Choosing N-representability conditions beyond P, Q and G: one C–C σ bond and two C–H σ bonds of the ethylenechloronium ion with its C2–H7 bond stretched to 1.45 Å

The ethylenechloronium ion (C₂H₄Cl⁺, SMILES C1C[Cl+]1, with its heavy atoms numbered from the left), with its C2–H7 bond stretched from 1.09 to 1.45 Å. Bond lengths in Å: C1–C2 1.47; C2–H6 1.09. We keep 6 electrons in 6 atom-centred combinations of RHF/6-31G* orbitals, and freeze the other 26. They are 1 = sp(C1→C2), 2 = sp(C2→C1), 3 = sp(C2→H6), 4 = s(H6), 5 = sp(C2→H7), 6 = s(H7).

H = Σ h_pq E_pq + ½ Σ (pq|rs)(E_pq E_rs − δ_qr E_ps), where E_pq = a_p†a_q + b_p†b_q, and a and b annihilate up and down electrons. Our bounds are for this finite model, defined by these rounded integrals, with h_pq = h_qp, (pq|rs) = (qp|rs) = (rs|pq) and all others zero. Repulsion integrals under 8 were replaced by their mean field. All energies are in millihartree.
h11 = −2537, h22 = −3184, h33 = −3199, h44 = −2341, h55 = −3128, h66 = −2163, h12 = −483, h13 = −62, h14 = −56, h15 = −59, h16 = −32, h23 = −65, h24 = −66, h25 = −56, h26 = −37, h34 = −413, h35 = −47, h36 = −51, h45 = −65, h46 = −38, h56 = −197
(11|11) = 801, (11|22) = 502, (11|33) = 366, (11|44) = 255, (11|55) = 360, (11|66) = 227, (22|22) = 806, (22|33) = 639, (22|44) = 374, (22|55) = 610, (22|66) = 312, (33|33) = 827, (33|44) = 509, (33|55) = 605, (33|66) = 310, (44|44) = 822, (44|55) = 359, (44|66) = 228, (55|55) = 748, (55|66) = 415, (66|66) = 744
(12|12) = 16, (23|23) = 60, (25|25) = 57, (34|34) = 15, (35|35) = 54, (45|45) = 9, (56|56) = 10
(11|12) = 25, (11|13) = −28, (11|15) = −30, (11|23) = 19, (11|24) = 16, (11|25) = 16, (11|26) = 10, (11|35) = −32, (11|36) = 8, (11|45) = 11, (22|12) = 26, (22|23) = 26, (22|24) = 24, (22|25) = 23, (22|26) = 14, (22|34) = −18, (22|35) = −36, (22|36) = 16, (22|45) = 23, (22|56) = −22, (33|12) = −8, (33|13) = 25, (33|15) = 18, (33|23) = 16, (33|25) = −44, (33|26) = 16, (33|34) = 9, (33|35) = 13, (33|36) = 17, (33|56) = −24, (44|13) = 14, (44|15) = 8, (44|23) = 13, (44|24) = −23, (44|25) = −29, (44|34) = 26, (44|35) = 8, (44|36) = 10, (44|45) = −35, (44|46) = −8, (44|56) = −8, (55|13) = 18, (55|15) = 21, (55|23) = −40, (55|24) = 22, (55|25) = 23, (55|34) = −18, (55|35) = 23, (55|45) = 28, (66|15) = 13, (66|23) = −23, (66|25) = 13, (66|26) = −11, (66|35) = 17, (66|36) = −14, (66|45) = 16
(12|35) = −9, (13|35) = 10, (15|23) = −8, (15|35) = 9, (23|25) = −13, (23|35) = −23, (24|25) = 10, (25|35) = −14, (25|45) = 11

How cheaply can we bound the energy E of the lowest singlet to within 0.4? The variational 2-RDM (two-electron reduced density matrix) lower bound, or bootstrap, is a semidefinite program. Its unknowns are the one- and two-body moments (expectation values), and it minimizes ⟨H⟩ under conditions that the true state meets. The moments that it finds, the minimizer, need not be those of any state. They can be taken real, and averaged over spin rotations. We start with the sum rules ⟨N⟩ = 6, ⟨E_pq N⟩ = 6⟨E_pq⟩ and ⟨S²⟩ = 0, and with ⟨O†O⟩ ≥ 0 for every O that removes two electrons (the P condition), adds two (Q) or moves one (G). At each step we try further conditions, going on to larger ones, up to a limit, if none gains much. We shortlist them by their results, and from that list keep the cheapest that meets the target, or else the cheapest that gains at least half as much as the best.

For orbital 1, say, α1 = a1†a1, β1 = b1†b1, α1′ = 1 − α1, n1 = E11, q1 = n1 − 1, S1 is its spin, and s1 projects on single occupation. A configuration lists the number of electrons in each orbital. The upper bound comes from a trial state, here the lowest singlet eigenvector, at −12459.329. Its main configurations, with their weights rounded down, are 111111 20.1%, 112011 11.5%, 111120 9.1%, 021111 7.6%, 201111 6.9%, 112020 4.5%. Numbers are computed in floating point unless they are called proved. Proved bounds are rounded outwards. Unproved energies and gains can be off by 1 in their last digit, as we round them so that they add up. Working uses the printed numbers, an expectation value given without working uses the unrounded moments, and a 0 may be a small number rounded.

Step 1. P, Q and G give −12464.673, which leaves a gap of 5.344. We show a few of the moments, rounded, in units of 10⁻⁴. We mostly pick ones that differ a lot from the trial state's, or that a test below depends on.
moment | meaning | trial state | minimizer
s6 | s(H7) singly occupied | 6212 | 6248
S1·S2 | spin correlation of sp(C1→C2) and sp(C2→C1) | −4326 | −4397
S1·S6 | spin correlation of sp(C1→C2) and s(H7) | 115 | 161
S2·S5 | spin correlation of sp(C2→C1) and sp(C2→H7) | 119 | 167
E32 | an electron from sp(C2→C1) to sp(C2→H6) | −75 | −44
E52 | an electron from sp(C2→C1) to sp(C2→H7) | 190 | 208
E61E54 | electrons from sp(C1→C2) to s(H7) and from s(H6) to sp(C2→H7) | 26 | 225
Against the trial state, the minimizer changes the terms of H that move no electrons by −6.38. Among the others, it saves most on moving an electron from sp(C2→C1) to sp(C2→H7) (−1.07), then an electron from sp(C2→C1) to sp(C2→H6) (−0.93), then an electron from sp(C2→H6) to sp(C2→H7) (−0.70).

To find the numbered tests, we scan thousands of simple inequalities at the minimizer, and pick a few that it breaks, favouring short ones with a large estimated gain. For contrast, we sometimes add one that it meets.

Erdahl's T1 condition is ⟨O†O + OO†⟩ ≥ 0 for any sum O of products of three annihilators. The three-body terms cancel.
(1) This tests the amplitude for moving two electrons from sp(C1→C2) and s(H6) to sp(C2→H7) and s(H7) with the T1 operators u = a5a6b6, v = a1b4a6 and w = b1a4a6, writing (u,v) for ⟨u†v + vu†⟩.
(u,u) = ⟨α5α6β6 + α5′α6′β6′⟩ = ⟨1 − α5 − α6 − β6 + α5α6 + α5β6 + α6β6⟩ = 10000 − 5865 − 4139 − 4139 + 9 + 3120 + 1015 = 1
(v,v) = ⟨α1β4α6 + α1′β4′α6′⟩ = ⟨1 − α1 − β4 − α6 + α1β4 + α1α6 + β4α6⟩ = 10000 − 4987 − 4019 − 4139 + 1918 + 2062 + 1562 = 2397
(w,w) = ⟨β1α4α6 + β1′α4′α6′⟩ = ⟨1 − β1 − α4 − α6 + β1α4 + β1α6 + α4α6⟩ = 10000 − 4987 − 4019 − 4139 + 1918 + 1955 + 1641 = 2369
(u,v) = ⟨−a5†b6†b4a1⟩ = −110
(u,w) = ⟨a5†b6†b1a4⟩ = 111
(v,w) = ⟨−a1†b4†b1a4⟩ = 80
For O = 20u + v − w, (O,O) = 400(1) + 2397 + 2369 + 40(−110) − 40(111) − 2(80) = −3834, which is impossible. The trial state gives 5225. Mixing in 3834/9059 ≈ 42% of the trial state would repair it, so alone it can close at most that much of the gap.

(2) An orbital that is empty or doubly occupied acts as a spin ½ (Anderson's pseudospin), which adding a pair flips. W = ¼[(n1 − 1)(n2 − 1) + (E12² + E21²)] is a product of the pseudospins of sp(C1→C2) and sp(C2→C1). It is ¼ or −¾ if neither is singly occupied, and otherwise 0. So W ≤ ¼(1 − s1).
⟨¼(1 − s1) − W⟩ = ⟨¼ − ¼ s1 − ¼ q1q2 − ½ E21²⟩ = 2500 − ¼(5876) − ¼(−4120) − ½(4104) = 9, so it holds. The trial state gives 15.8.

T2 is like T1, but for products of a creator followed by two annihilators.
(3) This tests the amplitude for moving two electrons from sp(C1→C2) and s(H6) to sp(C2→H7) and s(H7) with the T2 operators u = b2†a1a2, v = b4†a5a6 and w = b5†a1a5.
(u,u) = ⟨α1α2β2′ + α1′α2′β2⟩ = ⟨β2 + α1α2 − α1β2 − α2β2⟩ = 5009 + 3 − 2934 − 2076 = 2
(v,v) = ⟨β4′α5α6 + β4α5′α6′⟩ = ⟨β4 − β4α5 − β4α6 + α5α6⟩ = 4019 − 2460 − 1562 + 9 = 6
(w,w) = ⟨α1α5β5′ + α1′α5′β5⟩ = ⟨β5 + α1α5 − α1β5 − α5β5⟩ = 5865 + 2924 − 3037 − 2752 = 3000
(u,v) = 0
(u,w) = ⟨−a2†b5†b2a5⟩ = 111
(v,w) = ⟨a6†b5†b4a1⟩ = 111
For O = 18u + 11v − w, (O,O) = 324(2) + 121(6) + 3000 + 396(0) − 36(111) − 22(111) = −2064, which is impossible. The trial state gives 3848. So alone it can close at most 2064/5912 ≈ 35% of the gap.

T2′ extends T2 by letting each of its two squares add its own single annihilators, on any of the same orbitals, to O. Braces limit O to some orbitals. Three sets in braces give the orbitals for each of O's three factors. Doublet or quartet limits O to that spin. We can ask that a few orbitals have a positive reduced density matrix, with only the electron numbers and spins that the other orbitals can complete. Its higher moments are new unknowns, shared with any other condition on those orbitals.
A condition's cost is its number of Lagrange multipliers: one for an equation or inequality, and r(r + 1)/2 for each spin block with r rows, which makes 2034 for P, Q and G. Its least eigenvalue is that of its matrix at the current minimizer, in the moments' units, with a row for each distinct product of operators. Its gain is the rise in the bound when we add it and solve again. A density matrix has a row for each allowed state. Higher moments are chosen to make the least eigenvalue as large as possible, even where kept conditions share them.
To search for good orbitals for a type of condition, we estimate the gains of many choices, solve with up to three of the most promising, and list the best. Other candidates may just take the orbitals of a numbered test. In all we solve with 16 conditions, and list 9.
condition | cost | least eigenvalue | gain
(3) alone | 1 | – | 0.104
(1) alone | 1 | – | 0.157
(3) with any coefficients | 6 | −4.8 | 0.106
T1 on {1,4,5,6} | 220 | −18 | 0.665
T2′ on {2,3,5,6}†{2}{1,2} | 263 | −14 | 0.246
T2 on {3,4,6}†{1,2}{2,5} | 276 | −16 | 0.507
T1 on {1,6}{2,5}{1,3,5,6} | 289 | −30 | 1.726
quartet T2 on {1,4,5,6} | 300 | −17 | 0.755
density matrices of {1,2,3}, {1,2,5} and {1,2,6} | 315 | −1.1 | 0.513
We keep T1 on {1,6}{2,5}{1,3,5,6}, and the gap falls to 3.618.

Step 2.
moment | meaning | trial state | minimizer
S1·S4 | spin correlation of sp(C1→C2) and s(H6) | 94 | 122
S2·S3 | spin correlation of sp(C2→C1) and sp(C2→H6) | 94 | 119
E52 | an electron from sp(C2→C1) to sp(C2→H7) | 190 | 197
E13E54 | electrons from sp(C2→H6) to sp(C1→C2) and from s(H6) to sp(C2→H7) | −32 | −119
E62E54 | electrons from sp(C2→C1) to s(H7) and from s(H6) to sp(C2→H7) | −22 | −86

(4) This tests the amplitude for moving two electrons from sp(C2→H6) and s(H6) to sp(C1→C2) and sp(C2→H7) with the T1 operators u = a1a5a6, v = a3a4a6 and w = a1a2a4.
(u,u) = ⟨α1α5α6 + α1′α5′α6′⟩ = ⟨1 − α1 − α5 − α6 + α1α5 + α1α6 + α5α6⟩ = 4
(v,v) = ⟨α3α4α6 + α3′α4′α6′⟩ = ⟨1 − α3 − α4 − α6 + α3α4 + α3α6 + α4α6⟩ = 1
(w,w) = ⟨α1α2α4 + α1′α2′α4′⟩ = ⟨1 − α1 − α2 − α4 + α1α2 + α1α4 + α2α4⟩ = 8
(u,v) = ⟨a1†a5†a4a3⟩ = −8
(u,w) = ⟨a5†a6†a4a2⟩ = 5
(v,w) = ⟨−a3†a6†a2a1⟩ = 0
For O = 2u + 2v − w, (O,O) = 4(4) + 4(1) + 8 + 8(−8) − 4(5) − 4(0) = −56, which is impossible. The trial state gives 16.2.

We solve with 28 conditions, and list 12.
condition | cost | least eigenvalue | gain
(4) with any coefficients | 6 | −6.1 | 0.065
T2 on {1,2} | 39 | 6.7 | 0.000
T1 on {4}{3,5}{1,2,3,5} | 93 | −11 | 0.268
T1 on {1,3}{2,6}{4,5} | 172 | −6.8 | 0.105
doublet T2 on {1,2,4,5}†{3}{3,4,6} | 210 | −6.1 | 0.076
T1 on {1,2,3,4} | 220 | −9.3 | 0.322
T2 on {1,2,3,4,6}†{4}{3,5} | 265 | −3.7 | 0.067
quartet T2 on {1,2,3,4} | 300 | −10 | 0.306
quartet T2 on {1,4,5,6} | 300 | −10 | 0.098
T2′ on {1,3,4} | 606 | −4.8 | 0.040
quartet T2 on {1,2,3,4,5,6}†{1,3,4}{2,3,4} | 666 | −14 | 0.741
T2 on {1,2,3,4,6}†{3,4}{3,5} | 750 | −15 | 0.344
The last addition has cut the gain of quartet T2 on {1,4,5,6} from 0.755 to 0.098. We keep quartet T2 on {1,2,3,4,5,6}†{1,3,4}{2,3,4}, and the gap falls to 2.877.

Step 3.
moment | meaning | trial state | minimizer
S3·S5 | spin correlation of sp(C2→H6) and sp(C2→H7) | 91 | 128
S3·S6 | spin correlation of sp(C2→H6) and s(H7) | −97 | −135
S4·S5 | spin correlation of s(H6) and sp(C2→H7) | −95 | −134
E52 | an electron from sp(C2→C1) to sp(C2→H7) | 190 | 208
E53 | an electron from sp(C2→H6) to sp(C2→H7) | 187 | 232

Occupation probabilities are only the diagonal of a density matrix: each pattern of up and down electrons on the orbitals gets a nonnegative probability.
We solve with 21 conditions, and list 9.
condition | cost | least eigenvalue | gain
occupation probabilities of {3,4,5} | 36 | 0.15 | 0.000
T2 on {3,4}†{3,4}{5,6} | 172 | −1.6 | 0.001
T1 on {3,6}{4,6}{1,3,5} | 218 | −11 | 0.277
quartet T2 on {3,4,5,6} | 300 | −7.8 | 0.094
density matrices of {1,2,6}, {3,4,5} and {3,4,6} | 315 | −0.24 | 0.042
T2′ on {3,4,5} | 606 | −1.1 | 0.002
T1 on {2,3,4,5,6} | 875 | −16 | 0.714
density matrices of {1,2,3,5} and {2,3,4,5} | 1720 | −0.31 | 1.808
quartet T2 on {1,2,3,4,5,6}†{2,4,5,6}{3,4,5,6} | 1830 | −16 | 1.088
We keep the density matrices of {1,2,3,5} and {2,3,4,5}, and the gap falls to 1.069.

Step 4.
moment | meaning | trial state | minimizer
S2·S5 | spin correlation of sp(C2→C1) and sp(C2→H7) | 119 | 128
S2·S6 | spin correlation of sp(C2→C1) and s(H7) | −127 | −136
S3·S6 | spin correlation of sp(C2→H6) and s(H7) | −97 | −105
E41 | an electron from sp(C1→C2) to s(H6) | 99 | 119
E52 | an electron from sp(C2→C1) to sp(C2→H7) | 190 | 201
Against the trial state, the minimizer changes the terms of H that move no electrons by −1.46. Among the others, it saves most on moving an electron from sp(C2→C1) to sp(C2→H7) (−0.24), then an electron from sp(C1→C2) to s(H6) (−0.23), then an electron from sp(C2→H6) to sp(C2→H7) (−0.21).

The stability condition is ⟨[O†, [H, O]]⟩ ≥ 0 for every combination O of the E_pq, which keeps N and S and so can't lower the energy.
We solve with 13 conditions, and list 7.
condition | cost | least eigenvalue | gain
density matrices of {1,2,4}, {1,2,6} and {1,3,4} | 315 | 0.03 | 0.000
T2 on {1,2,3} | 423 | 6.8 | 0.000
stability condition | 666 | – | 0.000
doublet T2 on {1,2,3,4,5}†{5,6}{3,4,6} | 1540 | −9.5 | 0.082
T1 on {2,3,5}{2,4,5,6}{1,2,3,5,6} | 1730 | −12 | 0.366
quartet T2 on {1,2,3,4,5,6}†{2,4,5,6}{3,4,5,6} | 1830 | −10 | 0.231
T2 on {1,2,3,4,5}†{5,6}{3,4,6} | 1865 | −9.5 | 0.084
We keep T1 on {2,3,5}{2,4,5,6}{1,2,3,5,6}, and the gap falls to 0.703.

Step 5.
moment | meaning | trial state | minimizer
S1·S5 | spin correlation of sp(C1→C2) and sp(C2→H7) | −127 | −135
S2·S5 | spin correlation of sp(C2→C1) and sp(C2→H7) | 119 | 127
S2·S6 | spin correlation of sp(C2→C1) and s(H7) | −127 | −136
E41 | an electron from sp(C1→C2) to s(H6) | 99 | 110
E53 | an electron from sp(C2→H6) to sp(C2→H7) | 187 | 194

We solve with 22 conditions, and list 11.
condition | cost | least eigenvalue | gain
occupation probabilities of {1,2,4} | 36 | 0.29 | 0.000
quartet T2 on {1,2,3,4} | 300 | 0.53 | 0.000
density matrices of {1,2,4}, {1,2,6} and {1,3,4} | 315 | 0.04 | 0.000
density matrices of {1,2,4}, {1,2,6}, {1,3,4} and {1,3,6} | 420 | 0.04 | 0.000
T2 on {1,2,3} | 423 | 6.6 | 0.000
T1 on {1,2,3}{1,2,3,4}{1,2,3,5} | 583 | −2.2 | 0.014
density matrix of {2,3,5,6} | 860 | −0.11 | 0.240
quartet T2 on {1,2,3,4,5,6}†{2,4,5,6}{3,4,5,6} | 1830 | −3.0 | 0.046
doublet T2 on {1,2,3,4,6}†{5,6}{3,4,5,6} | 1830 | −4.4 | 0.032
all of T1 | 2695 | −5.7 | 0.194
T2 on {1,2,3,4,5,6}†{1,2,5}{1,2,5,6} | 4761 | −4.0 | 0.037
We keep the density matrix of {2,3,5,6}, and the gap falls to 0.463.

Step 6.
moment | meaning | trial state | minimizer
S1·S5 | spin correlation of sp(C1→C2) and sp(C2→H7) | −127 | −132
S2·S5 | spin correlation of sp(C2→C1) and sp(C2→H7) | 119 | 124
S2·S6 | spin correlation of sp(C2→C1) and s(H7) | −127 | −133
E41 | an electron from sp(C1→C2) to s(H6) | 99 | 112
E42 | an electron from sp(C2→C1) to s(H6) | 69 | 71

We solve with 6 conditions, and list 4.
condition | cost | least eigenvalue | gain
occupation probabilities of {1,2,4} | 36 | 0.29 | 0.000
density matrices of {1,2,4}, {1,2,6}, {1,3,4} and {1,3,6} | 420 | 0.04 | 0.000
stability condition | 666 | – | 0.000
quartet T2 | 4095 | −6.7 | 0.227
We keep quartet T2, and the gap falls to 0.236.

These six additions cost 9360, and meet the target. Leaving out each addition in turn would lose 0.000, 0.000, 0.431, 0.001, 0.187 and 0.227. So T1 on {2,3,5}{2,4,5,6}{1,2,3,5,6}, the costliest that the target can spare, could now be dropped, which would save 1730 and leave a gap of 0.237. For comparison, P, Q and G would leave 0.847 with all of T1 at a cost of 2695, or 0.063 with all of T2′ at a cost of 30201.

For the conditions that we kept, the Lagrange multipliers write H as a constant plus terms with nonnegative expectation values (a sum-of-squares certificate, too long to print). Rounding them and the trial state, checking in exact arithmetic and rounding the result outwards proves −12459.565 ≤ E ≤ −12459.328.
Evaluating the certificate in the trial state shows where the remaining gap is, rounded so as to add up: 0.006 in P, 0.018 in Q, 0.086 in G, 0.015 in the density matrices of {1,2,3,5} and {2,3,4,5}, 0.006 in T1 on {2,3,5}{2,4,5,6}{1,2,3,5,6}, 0.006 in the density matrix of {2,3,5,6} and 0.099 in quartet T2. The other conditions have under 0.001 each.